A two-dimensional donor in a disc with a magnetic field: hypervirial bounds

In effective atomic units, H = ½(−i∇ + A)² − 2/r acts in the 2D continuum region r < 6, with ψ = 0 at r = 6. The vector potential A_φ = 0.125r describes a uniform field B = 0.25. States go as e^(imφ). Use moments of the density to locate E, the lowest level with m = −3, and its force on the wall at r = R = 6, meaning −∂E/∂R at fixed potential. Levels are counted within that sector.

Bounds, including intermediate ones, are rounded outwards (lower ones down, upper ones up), and the e at which the search starts is rounded down. Gaps come from the printed numbers.

Here ½(m/r + A_φ)² = 4.5/r² − 0.375 + 0.0078125r². With r = 6x and e = 72E, u = √r × (radial function) obeys −u″ + Qu = eu, where Q = (35/4)/x² − 24/x − 27 + (81/4)x². Let ∫u² dx = 1 and w = u′(1)². For g(0) = 0, the commutator with g∂ + ∂g gives ⟨Dg⟩ = g(1)w, where Dg = ½g‴ + 2(e − Q)g′ − Q′g. So
  g = x: w = 2e + 24⟨1/x⟩ + 54 − 81⟨x²⟩
  g = x²: w = 4e⟨x⟩ − (35/2)⟨1/x⟩ + 72 + 108⟨x⟩ − (243/2)⟨x³⟩
  g = x³: w = 6e⟨x²⟩ − 32 + 120⟨x⟩ + 162⟨x²⟩ − 162⟨x⁴⟩
  g = x⁴: w = 8e⟨x³⟩ − (81/2)⟨x⟩ + 168⟨x²⟩ + 216⟨x³⟩ − (405/2)⟨x⁵⟩
  g = x⁵: w = 10e⟨x⁴⟩ − 40⟨x²⟩ + 216⟨x³⟩ + 270⟨x⁴⟩ − 243⟨x⁶⟩
  g = x⁶: w = 12e⟨x⁵⟩ − (55/2)⟨x³⟩ + 264⟨x⁴⟩ + 324⟨x⁵⟩ − (567/2)⟨x⁷⟩
  g = x⁷: w = 14e⟨x⁶⟩ + 312⟨x⁵⟩ + 378⟨x⁶⟩ − 324⟨x⁸⟩
  g = x⁸: w = 16e⟨x⁷⟩ + (91/2)⟨x⁵⟩ + 360⟨x⁶⟩ + 432⟨x⁷⟩ − (729/2)⟨x⁹⟩
If Dg > 0 inside and g(1) ≤ 0, the two sides have opposite signs, so no level has that e. Dg is linear in e, so checking two energies excludes all between. The windows below are placed knowing the levels, from local-energy bounds.

The terms −0.375 + 0.0078125r² are at least −0.375. Removing the wall at r = 6 lowers every level, to the Coulomb level n = 3 + 1/2 = 7/2, so E ≥ −2²/(2·3.5²) − 0.375 ≥ −0.5383. The search therefore starts at e = −39.

g = x − 2x² + x³ has g(1) = 0 and
  x·Dg = e(2x − 8x² + 6x³) + 59 − 122x − 96x² + 81x³ + 243x⁴ − 162x⁵.
At e = −39 that is 59 − 200x + 216x² − 153x³ + 243x⁴ − 162x⁵, which stays above 2.6 on 0 < x < 1, coming closest near x = 0.60.
At e = −33 that is 59 − 188x + 168x² − 117x³ + 243x⁴ − 162x⁵, which stays above 0.18 on 0 < x < 1, coming closest near x = 0.63.
This excludes −39 ≤ e ≤ −33.

g = x − 11x² + 59x³ − 156x⁴ + 208x⁵ − 136x⁶ + 35x⁷ has g(1) = 0 and
  x·Dg = e(2x − 44x² + 354x³ − 1248x⁴ + 2080x⁵ − 1632x⁶ + 490x⁷) + 433/2 − 2626x + 12210x² − 25051x³ + (32617/2)x⁴ + 10698x⁵ − 1554x⁶ − 37314x⁷ + 38556x⁸ − 11340x⁹.
At e = −33 that is 433/2 − 2692x + 13662x² − 36733x³ + (114985/2)x⁴ − 57942x⁵ + 52302x⁶ − 53484x⁷ + 38556x⁸ − 11340x⁹, which stays above 0.31 on 0 < x < 1, coming closest near x = 0.30.
At e = −22 that is 433/2 − 2670x + 13178x² − 32839x³ + (87529/2)x⁴ − 35062x⁵ + 34350x⁶ − 48094x⁷ + 38556x⁸ − 11340x⁹, which stays above 0.089 on 0 < x < 1, coming closest near x = 0.53.
This excludes −33 ≤ e ≤ −22.

g = x − 22x² + 236x³ − 1319x⁴ + 3881x⁵ − 6309x⁶ + 5729x⁷ − 2731x⁸ + 534x⁹ has g(1) = 0 and
  x·Dg = e(2x − 88x² + 1416x³ − 10552x⁴ + 38810x⁵ − 75708x⁶ + 80206x⁷ − 43696x⁸ + 9612x⁹) + 409 − 9082x + (158727/2)x² − 338681x³ + (1459125/2)x⁴ − 655938x⁵ − 113831x⁶ + 299127x⁷ + (1653363/2)x⁸ − 1596672x⁹ + (1990899/2)x¹⁰ − 216270x¹¹.
At e = −7 that is 409 − 9096x + (159959/2)x² − 348593x³ + (1606853/2)x⁴ − 927608x⁵ + 416125x⁶ − 262315x⁷ + (2265107/2)x⁸ − 1663956x⁹ + (1990899/2)x¹⁰ − 216270x¹¹, which stays above 0.54 on 0 < x < 1, coming closest near x = 0.64.
At e = 3 that is 409 − 9076x + (158199/2)x² − 334433x³ + (1395813/2)x⁴ − 539508x⁵ − 340955x⁶ + 539745x⁷ + (1391187/2)x⁸ − 1567836x⁹ + (1990899/2)x¹⁰ − 216270x¹¹, which stays above 0.25 on 0 < x < 1, coming closest near x = 0.38.
This excludes −7 ≤ e ≤ 3.

Local-energy bounds show that the lowest level is the only one between e = −22 and −7, with the next Δ ≈ 46.0 higher. For each degree of g, linear programs extend chains of excluded windows inwards from those two values until the steps become small, each aimed part of the way to the known level and checked exactly. On what is left, any g with g(1) = 1 puts w between the extremes of Dg.
degree | new windows | e ≥ | e ≤ | gap/Δ | w ≥ | w ≤ | seconds
4 | 0 | −22 | −7 | 0.33 | 5 | 55 | 0.06
6 | 0 | −22 | −7 | 0.33 | 23 | 55 | 0.08
8 | 5 | −20 | −7 | 0.28 | 28 | 55 | 0.2
10 | 13 | −18.59 | −17.80 | 0.017 | 30.6 | 32.2 | 0.4
12 | 14 | −18.070 | −18.019 | 0.0011 | 31.639 | 31.735 | 0.5
14 | 11 | −18.0522 | −18.0486 | 7.8e-5 | 31.6722 | 31.6787 | 0.6
The best of these give −0.250725 ≤ E ≤ −0.250675, and the force w/(2R³) = w/432 lies between 0.073315 and 0.073331.

The eigenfunction has e ≈ −18.05, ⟨1/x⟩ ≈ 1.822, ⟨x⟩ ≈ 0.5903 and ⟨x²⟩ ≈ 0.3699 (uncertified), so the first relation reads w ≈ −36.10 + 43.73 + 54.00 − 29.96 ≈ 31.7.